Ising model on the checkerboard lattice, with J₁, J₂, J₂′, J₄ and J₅′

The infinite checkerboard lattice consists of the integer points (x, y) with x + y odd, with metric R² = x² + y². Only symmetries that also keep the grid of points with x and y both even count. Each site has a spin σ = ±1, and H = Σ J σᵢσⱼ, counting each pair once, with couplings labelled by symmetry class.

class | R² | example | pairs per site
1 | 2 | (1,0) to (0,1) | 2
2 | 4 | (−1,0) to (1,0) | 1
2′ | 4 | (0,1) to (2,1) | 1
4 | 10 | (3,0) to (0,1) | 4
5′ | 16 | (0,1) to (4,1) | 1

Bound the ground-state energy per site, E₀, for (J₁, J₂, J₂′, J₄, J₅′) = (−3, 1, −1, 1, 3), (20, 18, 2, −10, −21), (6, 5, 3, 1, 2), (8, −8, 4, −3, −8), (3, 2, −3, −1, −1), (−20, 9, 4, 5, −9), (−12, −3, 5, 8, −10) and (3, 1, −1, −1, −1).

With spatial averages C = ⟨σᵢσⱼ⟩, the energy per site is E = 2J₁C₁ + J₂C₂ + J₂′C₂′ + 4J₄C₄ + J₅′C₅′. An inequality that holds in every state of a small cluster can be averaged over all the cluster's symmetry images. That makes it a linear constraint on these moments in any configuration, periodic or not. Below, a, b, c, … are the values on a cluster's sites, in order, and brackets give the classes of their pairs. Each step adds a constraint that the last optimum violates, and minimizes E again. The steps were picked from a wider search, with the final certificate known.

For (−3, 1, −1, 1, 3), E = −6C₁ + C₂ − C₂′ + 4C₄ + 3C₅′. Term by term, E ≥ −15 at the moments (C₁, C₂, C₂′, C₄, C₅′) = (1, −1, 1, −1, −1).
On the triangle a (1,0), b (−2,1), c (0,1) [ac in class 1; bc in 2′; ab in 4], ⟨(a+b−c)²⟩ = 3 − 2C₁ − 2C₂′ + 2C₄ ≥ 1, as the sum is odd, so L₁ = 1 − C₁ − C₂′ + C₄ ≥ 0. It was −2 at the last optimum; now linear programming gives E ≥ −13 at (1, −1, −1, −1, −1).
On the right triangle a (1,0), b (0,1), c (2,1) [ab, ac in 1; bc in 2′], (b+c−a)² ≥ 1 gives L₂ = 1 − 2C₁ + C₂′ ≥ 0. It was −2; now E ≥ −29/3 at (1/3, −1, −1/3, −1, −1).
On (0,−1), (3,0), (0,1) [ac in 2; ab, bc in 4], (a+b+c)² ≥ 1 gives L₃ = 1 + C₂ + 2C₄ ≥ 0. It was −2; now E ≥ −25/3 at (2/3, −1, 1/3, 0, −1).
On (1,0), (0,1), (4,1) [ab in 1; ac in 4; bc in 5′], (b+c−a)² ≥ 1 gives L₄ = 1 − C₁ − C₄ + C₅′ ≥ 0. It was −2/3; now E ≥ −8 at (1/2, 0, 0, −1/2, −1).
The certificate is E + 8 = (5/2)L₁ + (3/2)L₂ + L₃ + (1/2)L₄ + (5/2)(1 + C₅′), in which no term is negative. From above, a search of periodic cells suggests σ = −1 only where x − y ≡ 1, 3 mod 8 (8-site cell). Per cell 4 of 16, 4 of 8, 4 of 8, 24 of 32 and 8 of 8 pairs are antiparallel, which matches the optimum, so E₀ = −8.
Relative to the ordering energy (a uniformly random configuration’s energy minus this one’s), 8, the gap went 88%, 63%, 21%, 4.2%, 0, and dropping one constraint reopens it to 63% (L₁), 38% (L₂), 21% (L₃) or 4.2% (L₄). For general couplings the multipliers are (2J₄ − J₁ − J₂ − J₂′)/2 on L₁, (J₂′ + 2J₄ − J₁ − J₂)/2 on L₂, J₂ on L₃, (3J₂ − J₁ − J₂′ − 6J₄)/2 on L₄ and (J₁ − 3J₂ + J₂′ + 6J₄ + 2J₅′)/2 on (1 + C₅′). Varying J₂ alone, the proof holds for 2/3 ≤ J₂ ≤ 8/3.

For (20, 18, 2, −10, −21), E = 40C₁ + 18C₂ + 2C₂′ − 40C₄ − 21C₅′. With L₁ to L₄, E ≥ −121 at (−1, −1, −1, 1, 1).
On the sites of L₄, (a+b−c)² ≥ 1 gives L₅ = 1 + C₁ − C₄ − C₅′ ≥ 0. It was −2; now E ≥ −79 at (−1, −1, −1, 1, −1).
On the sites of L₃, (a−b+c)² ≥ 1 gives L₆ = 1 + C₂ − 2C₄ ≥ 0. It was −2; now E ≥ −60 at (−1, −1, −1, 0, 0).
On (−1,0), (1,0), (0,1) [ac, bc in 1; ab in 2], (a+b+c)² ≥ 1 gives L₇ = 1 + 2C₁ + C₂ ≥ 0. It was −2; now E ≥ −43 at (−1, 1, −1, 1, −1).
On (−2,1), (0,1), (2,1) [ab, bc in 2′; ac in 5′], (a+b+c)² ≥ 1 gives L₈ = 1 + 2C₂′ + C₅′ ≥ 0. It was −2; now E ≥ −41 at (−1, 1, 0, 1, −1).
The certificate is E + 41 = 22L₅ + 9L₆ + 9L₇ + L₈. Take σ = −1 only where x − y ≡ 1 mod 4 (4-site √2×√2 cell). Per cell 4 of 8, 4 of 4, 4 of 4, 8 of 16 and 0 of 4 pairs are antiparallel, and the moments are (0, −1, −1, 0, 1), so E₀ = −41.
Relative to the ordering energy, 41, the gap went 195%, 93%, 46%, 4.9%, 0, and dropping one constraint reopens it to 107% (L₅), 44% (L₆), 44% (L₇) or 4.9% (L₈). The simpler choice of σ = −1 only where x ≡ 0 mod 2 (2-site cell) has moments (−1, 1, 1, −1, 1), so the certificate's nonzero terms are L₆ = 4 and L₈ = 4, and it lies 9·4 + 4 = 40 above the lower bound.

For (6, 5, 3, 1, 2), E = 12C₁ + 5C₂ + 3C₂′ + 4C₄ + 2C₅′. With L₁ to L₈, E ≥ −13 at (−1, 1, 0, −1, −1).
On (1,0), (−2,1), (1,2) [ac in 2′; ab, bc in 4], (a+b+c)² ≥ 1 gives L₉ = 1 + C₂′ + 2C₄ ≥ 0. It was −1; now E ≥ −11 at (−1, 1, 0, −1/2, −1).
On the sites of L₄, (a+b+c)² ≥ 1 gives L₁₀ = 1 + C₁ + C₄ + C₅′ ≥ 0. It was −3/2; now E ≥ −46/5 at (−1, 1, −3/5, −1/5, 1/5).
On the sites of L₂, (a+b+c)² ≥ 1 gives L₁₁ = 1 + 2C₁ + C₂′ ≥ 0. It was −8/5; now E ≥ −26/3 at (−1/3, −1/3, −1/3, −1/3, −1/3).
On a (−1,0), b (1,0), c (−2,1), d (0,1), e (2,1) [ac, ad, bd, be in 1; ab in 2; cd, de in 2′; ae, bc in 4; ce in 5′], ⟨(a+b+c+d+e)²⟩ = 5 + 8C₁ + 2C₂ + 4C₂′ + 4C₄ + 2C₅′ ≥ 1, so L₁₂ = 2 + 4C₁ + C₂ + 2C₂′ + 2C₄ + C₅′ ≥ 0. It was −4/3; now E ≥ −7 at (0, −1, 0, 0, −1).
The certificate is E + 7 = (1/2)L₃ + 3L₇ + (3/2)L₁₂ + (1/2)(1 + C₅′). Take σ = −1 only at (−1,−2), (3,−2), (−2,−1), (4,−1), (1,0), (5,0), (0,1), (2,1), (1,2), (5,2), (−2,3), (4,3), (−1,4), (3,4), (0,5), (2,5), with periods (8,0), (0,8) (32-site 4×4 cell). Per cell 32 of 64, 32 of 32, 16 of 32, 64 of 128 and 32 of 32 pairs are antiparallel, which matches the optimum, so E₀ = −7.
Relative to the ordering energy, 7, the gap went 86%, 57%, 31%, 24%, 0, and dropping one constraint reopens it to 4.8% (L₃), 60% (L₇) or 24% (L₁₂). For general couplings the multipliers are (J₂ + 2J₄ − J₁)/2 on L₃, (J₁ + J₂ − J₂′ − 2J₄)/2 on L₇, J₁ − J₂ − J₂′ + 2J₄ on L₁₀, J₂′/2 on L₁₂ and (2J₂ + J₂′ + 2J₅′ − 2J₁ − 4J₄)/2 on (1 + C₅′). Varying J₂ alone, the proof holds for 9/2 ≤ J₂ ≤ 5. Below 9/2 the structure is beaten by σ = −1 only where x ≡ 0 mod 2 (2-site cell), with moments (−1, 1, 1, −1, 1).

For (8, −8, 4, −3, −8), E = 16C₁ − 8C₂ + 4C₂′ − 12C₄ − 8C₅′. With L₁ to L₁₂, E ≥ −24 at (−1, 1, 1, 1, −1).
On (1,0), (3,0), (0,1) [ac in 1; ab in 2; bc in 4], (a−b+c)² ≥ 1 gives L₁₃ = 1 + C₁ − C₂ − C₄ ≥ 0. It was −2; now E ≥ −20 at (0, 1, −1, 0, 1).
The certificate is E + 20 = 9L₅ + L₈ + 2L₉ + 7L₁₃ + (1 − C₂). Take σ = −1 only at (1,0), (3,0), (0,1), (0,3), with periods (4,0), (0,4) (8-site 2×2 cell). Per cell 8 of 16, 0 of 8, 8 of 8, 16 of 32 and 0 of 8 pairs are antiparallel, which matches the optimum, so E₀ = −20.
Relative to the ordering energy, 20, the gap went 20%, 0, and dropping one constraint reopens it to 13% (L₅) or 20% (L₁₃). Dropping just L₈ or L₉ costs nothing. As C₂′ = −1 + (1/2)L₅ + (1/2)L₈ − (1/2)L₁₃ + (1/2)(1 − C₂), and C₂′ ≥ −1 always, any configuration within ε of E₀ has −1 ≤ C₂′ ≤ −1 + (1/2)ε.

For (3, 2, −3, −1, −1), E = 6C₁ + 2C₂ − 3C₂′ − 4C₄ − C₅′. With L₁ to L₁₃, E ≥ −8 at (−1/2, 0, 1, 1/2, 0).
On the sites of L₁, (a−b+c)² ≥ 1 gives L₁₄ = 1 + C₁ − C₂′ − C₄ ≥ 0. It was −1; now E ≥ −6 at (0, −1, 1, 0, 1).
The certificate is E + 6 = L₅ + (1/2)L₆ + (3/2)L₇ + 2L₁₄ + (1 − C₂′). Take σ = −1 only at (1,0), (0,1), (2,1), (1,2), with periods (4,0), (0,4) (8-site 2×2 cell). Per cell 8 of 16, 8 of 8, 0 of 8, 16 of 32 and 0 of 8 pairs are antiparallel, which matches the optimum, so E₀ = −6.
Relative to the ordering energy, 6, the gap went 33%, 0, and dropping one constraint reopens it to 19% (L₇) or 33% (L₁₄). Dropping just L₅ or L₆ costs nothing. The simpler choice of σ = −1 only where x ≡ 0 mod 2 (2-site cell) has moments (−1, 1, 1, −1, 1), so the certificate's nonzero term is L₆ = 4, and it lies (1/2)·4 = 2 above the lower bound.

For (−20, 9, 4, 5, −9), E = −40C₁ + 9C₂ + 4C₂′ + 20C₄ − 9C₅′. With L₁ to L₁₄, E ≥ −130/3 at (2/3, −1, 1/3, 0, 1).
On the sites of L₇, (a+b−c)² ≥ 1 gives L₁₅ = 1 − 2C₁ + C₂ ≥ 0. It was −4/3; now E ≥ −39 at (1/2, 0, 0, −1/2, 1).
On a (1,0), b (−2,1), c (0,1), d (2,1), e (1,2) [ac, ad, ce, de in 1; ae, bc, cd in 2′; ab, be in 4; bd in 5′], ⟨(a+b−c−d+e)²⟩ = 5 − 8C₁ + 2C₂′ + 4C₄ − 2C₅′ ≥ 1, so L₁₆ = 2 − 4C₁ + C₂′ + 2C₄ − C₅′ ≥ 0. It was −2; now E ≥ −53/2 at (1/4, −1/2, 1/2, −1/4, 1).
On a (1,−2), b (0,−1), c (4,−1), d (1,0), e (0,1), f (4,1), g (1,2), add these lines, whose means follow the arrows:
  −(ab + bd + de + eg) → −4C₁
  cf → C₂
  ac + ae + bg + cd + df + fg → 6C₄
  −(ag + bc + ef) → −3C₅′
Over 2⁷ states the least sum is −4, so L₁₇ = 4 − 4C₁ + C₂ + 6C₄ − 3C₅′ ≥ 0. It was −2; now E ≥ −95/4 at (3/8, −1/4, 1/4, −3/8, 0).
On a (0,−1), b (−1,0), c (1,0), d (−2,1), e (2,1), f (−1,2), g (1,2), add:
  −(bd + ce) − 2(ab + ac) → −6C₁
  bc + fg → 2C₂
  −(bf + cg) → −2C₂′
  2(af + ag) + dg + ef → 6C₄
  −de → −C₅′
  ad + ae − (bg + cf) → 0, in a further class 3, with R² = 8
Over 2⁷ states the least sum is −5, so L₁₈ = 5 − 6C₁ + 2C₂ − 2C₂′ + 6C₄ − C₅′ ≥ 0. It was −1/2; now E ≥ −212/9 at (1/3, −1/3, 1/9, −1/3, 1/9).
The certificate is E + 212/9 = (2/9)L₃ + (121/18)L₁₅ + (43/9)L₁₆ + (23/18)L₁₇ + (7/18)L₁₈. Take σ = −1 only at (0,−1), (2,−1), (−1,0), (1,0), (0,1), (4,1), (−1,2), (1,4), with periods (6,0), (0,6) (18-site 3×3 cell). Per cell 12 of 36, 12 of 18, 8 of 18, 48 of 72 and 8 of 18 pairs are antiparallel, which matches the optimum, so E₀ = −212/9.
Relative to the ordering energy, 212/9, the gap went 84%, 66%, 13%, 0.83%, 0, and dropping one constraint reopens it to 0.34% (L₃), 23% (L₁₅), 17% (L₁₆), 8.7% (L₁₇) or 0.83% (L₁₈). For general couplings the multipliers are (3J₁ + 3J₂ + 5J₂′ + 12J₄ + 5J₅′)/9 on L₃, (15J₂ + J₂′ − 3J₁ − 30J₄ − 8J₅′)/18 on L₁₅, (4J₂′ + 6J₄ + 4J₅′ − 3J₁ − 3J₂)/9 on L₁₆, (3J₁ + 3J₂ − J₂′ − 6J₄ − 10J₅′)/18 on L₁₇ and (6J₄ + 4J₅′ − 3J₁ − 3J₂ − 5J₂′)/18 on L₁₈. Varying J₂ alone, the proof holds for 25/3 ≤ J₂ ≤ 34/3. Above 34/3 the structure is beaten by σ = −1 only where x − y ≡ 1 mod 4 (4-site √2×√2 cell), with moments (0, −1, −1, 0, 1).

For (−12, −3, 5, 8, −10), E = −24C₁ − 3C₂ + 5C₂′ + 32C₄ − 10C₅′. With L₁ to L₁₈, E ≥ −28 at (1/5, 1, 1/5, −3/5, 1/5).
On the sites of L₁₃, (b+c−a)² ≥ 1 gives L₁₉ = 1 − C₁ − C₂ + C₄ ≥ 0. It was −4/5; now E ≥ −164/7 at (2/7, 1/7, 1/7, −4/7, −1/7).
On a (−1,0), b (1,0), c (−2,1), d (2,1), e (1,2), f (0,3), add:
  −(ac + bd + de) → −3C₁
  −ab → −C₂
  be → C₂′
  2ad + af + bc + ce → 5C₄
  −cd → −C₅′
  df − ae → 0, in class 3
Over 2⁶ states the least sum is −3, so L₂₀ = 3 − 3C₁ − C₂ + C₂′ + 5C₄ − C₅′ ≥ 0. It was −4/7; now E ≥ −64/3 at (1/3, 1/3, 1/3, −1/3, 1/3).
The certificate is E + 64/3 = (4/3)L₁₆ + (5/3)L₁₇ + L₁₉ + (11/3)L₂₀. Take σ = −1 only where y ≡ 0, 1, 5 mod 6 (6-site cell). Per cell 4 of 12, 2 of 6, 2 of 6, 16 of 24 and 2 of 6 pairs are antiparallel, which matches the optimum, so E₀ = −64/3.
Relative to the ordering energy, 64/3, the gap went 31%, 9.8%, 0, and dropping one constraint reopens it to 5.0% (L₁₆), 13% (L₁₇), 2.1% (L₁₉) or 9.8% (L₂₀). The simpler choice of σ = −1 only where x ≡ 0 mod 2 (2-site cell) has moments (−1, 1, 1, −1, 1), so the certificate's nonzero term is L₁₆ = 4, and it lies (4/3)·4 = 16/3 above the lower bound.

For (3, 1, −1, −1, −1), E = 6C₁ + C₂ − C₂′ − 4C₄ − C₅′. With L₁ to L₂₀, E ≥ −5 at (−1/2, 0, 0, 1/2, 0).
On the sites of L₁₆, ⟨(a−b+c+d+e)²⟩ = 5 + 8C₁ + 2C₂′ − 4C₄ − 2C₅′ ≥ 1, so L₂₁ = 2 + 4C₁ + C₂′ − 2C₄ − C₅′ ≥ 0. It was −1; now E ≥ −13/3 at (−1/3, −1/3, 1/3, 1/3, 1/3).
On a (0,−1), b (2,−1), c (4,−1), d (1,0), e (3,0), f (0,1), g (4,1), k (1,2), l (3,2), add:
  6(bd + be) + 3(ad + ce + df + eg) → 24C₁
  2(de + kl) + af + cg → 6C₂
  −4(dk + el) → −8C₂′
  −2(ae + ak + cd + cl + fl + gk) − 4(bk + bl) → −20C₄
  −2(ac + fg) → −4C₅′
  2(bf + bg) − 2(dl + ek) → 0, in class 3
Over 2⁹ states the least sum is −18, so L₂₂ = 9 + 12C₁ + 3C₂ − 4C₂′ − 10C₄ − 2C₅′ ≥ 0. It was −4/3; now E ≥ −4 at (−1/2, 0, 1/2, 0, 1/2).
The certificate is E + 4 = (1/4)L₇ + (1/2)L₁₄ + (1/2)L₂₁ + (1/4)L₂₂. Take σ = −1 only where 3x + y ≡ 1, 3 mod 8 (8-site cell). Per cell 12 of 16, 4 of 8, 4 of 8, 8 of 32 and 8 of 8 pairs are antiparallel, and the moments are (−1/2, 0, 0, 1/2, −1), so E₀ = −4.
Relative to the ordering energy, 4, the gap went 25%, 8.3%, 0, and dropping one constraint reopens it to 3.9% (L₇), 5.0% (L₁₄), 8.3% (L₂₁) or 8.3% (L₂₂). The simpler choice of σ = −1 only where y ≡ 0 mod 3 (6-site cell) has moments (−1/3, 1/3, 1/3, 1/3, 1/3), so the certificate's nonzero terms are L₇ = 2/3 and L₂₂ = 2/3, and it lies (1/4)·(2/3) + (1/4)·(2/3) = 1/3 above the lower bound.

The searches whose results were kept took 0.8 s.